How low can the lattice energy of rigid-ion CsAlO₂ be, over all crystal structures?

Ions are modelled as classical hard spheres with central point charges: Cs⁺ of radius 1.7 Å, Al³⁺ of radius 0.55 Å and O²⁻ of radius 1.4 Å. Two ions that don't overlap have the energy Z_i Z_j/r, with r in Å, so the unit is e²/(4πε₀ Å), about 14.4 eV. The radii only define a model, which needn't reproduce a real compound. Bound E₀, the infimum of the Ewald energy per formula unit over all periodic arrangements with the composition CsAlO₂, at any density and with any cell.

Bounds are rounded outwards (lower ones down, upper ones up), and the separate crystals' energies up. Gaps come from the printed bounds, as does the final percentage saved, which is rounded up.

Onsager spreads each charge over its ion's surface. By Newton's theorem no pair energy changes, and the total with the self-energies Z²/(2R) is a nonnegative field energy. So E₀ ≥ −(1/1.7 + 9/0.55 + 8/1.4)/2 ≈ −(0.5882 + 16.3636 + 5.7143)/2 ≥ −11.34. Shells of like sign may overlap, since that only lowers their repulsion. So the cations' shells can grow by δ if the anions' shrink by δ. The best δ solves 1/(1.7 + δ)² + 9/(0.55 + δ)² = 8/(1.4 − δ)², and δ = 0.46 gives E₀ ≥ −(1/2.16 + 9/1.01 + 8/0.94)/2 ≈ −(0.463 + 8.9109 + 8.5106)/2 ≥ −8.95.

The contact distances are Cs–Cs 3.4, Cs–Al 2.25, Cs–O 3.1, Al–Al 1.1, Al–O 1.95, O–O 2.8, and the radius ratios are 1.21 and 0.39. Each structure type (or its antitype) below has its free parameters tuned within a range and is shrunk until ions touch. Only the nearest shells are listed.
type | O around Cs | O around Al | touching, to 0.5% | volume (Å³) | E, at most
α-NaFeO₂ (c/a = 6) | 6 at 3.10, 2 at 4.41 | 6 at 2.21, 6 at 4.06 | Cs–Cs, Cs–O | 68.4 | −6.551
γ-LiFeO₂ (c/a = 1.8) | 4 at 3.10, 2 at 3.30 | 2 at 2.20, 4 at 3.10 | Cs–O | 102 | −5.663
chalcopyrite (c/a = 1.5) | 4 at 3.10, 4 at 4.36 | 4 at 2.43, 4 at 4.76 | Cs–O | 119 | −5.652
The first is R-3m (hexagonal axes) with a = 3.406 and c/a = 5.996, Cs at (0, 0, 0), Al at (0, 0, 1/2), O at (0, 0, 0.216). Separate crystals, (1/2) Cs₂O (fluorite type, −1.625 each) + (1/2) Al₂O₃ (corundum type, −12.395 each), give −7.010, which is lower.
The α-NaFeO₂ type lies 2.399 above the better smearing bound. Overlapping shells account (from unrounded values) for 1.6% (Cs–Cs), and field energy for the rest.

More generally, replace each pair energy by a smooth h_ij(r) that is no larger beyond contact. If the matrix of Fourier transforms ĥ_ij(k) is positive semidefinite, the sum of h over all pairs and self-pairs is a sum of squares over k, so E₀ ≥ −[h_CsCs(0) + h_AlAl(0) + 2h_OO(0)]/2. A semidefinite program takes h_ij as a Gaussian-smoothed pair energy plus a polynomial in r² times a Gaussian, and interval arithmetic verifies it. Its dual is the relaxed optimum, a set of neighbour shells (uncertified, and counted only above 0.02 neighbours) that no crystal need have. Gaps are relative to the best lattice energy found.
method | O touching Cs | O touching Al | h_CsCs(0), h_AlAl(0), h_OO(0) | lower bound | gap | seconds (per Gaussian width)
ionic radii | – | – | 0.588, 16.364, 2.857 | −11.34 | 62% | –
shifted radii | – | – | 0.463, 8.911, 4.255 | −8.95 | 28% | –
degree 3 | 1.01 | 8.78 | 0.4792, 7.0260, 4.2265 | −7.980 | 14% | 1.2
degree 7 | 2.14 | 7.66 | 0.403, 6.709, 4.198 | −7.754 | 11% | 1.5
degree 15 | 1.98 | 7.53 | 0.399, 6.706, 4.169 | −7.722 | 10% | 3.8
degree 23 | 1.98 | 7.52 | 0.399, 6.704, 4.170 | −7.722 | 10% | 5.0
So −7.722 ≤ E₀ ≤ −7.010.

nearest shells | relaxed optimum | α-NaFeO₂ type
Cs around Cs | – | 6 at 3.41, 6 at 5.90
Al around Cs | 2.58 at 4.09, 5.11 at 6.20 | 6 at 3.93, 6 at 5.20
O around Cs | 1.98 at 3.10, 2.06 at 4.67 | 6 at 3.10, 2 at 4.41
Al around Al | 11.8 at 2.94, 2.34 at 3.70 | 6 at 3.41, 6 at 5.90
O around Al | 7.52 at 1.95, 12.5 at 3.43 | 6 at 2.21, 6 at 4.06
O around O | 12.5 at 2.80, 9.01 at 4.19 | 3 at 2.82, 6 at 3.41
Without the hard cores between like charges, the bound falls to −7.984, and the optimum has O–O pairs at 2.46.

So forming CsAlO₂ from the separate crystals above can save at most 11% of their lattice energy.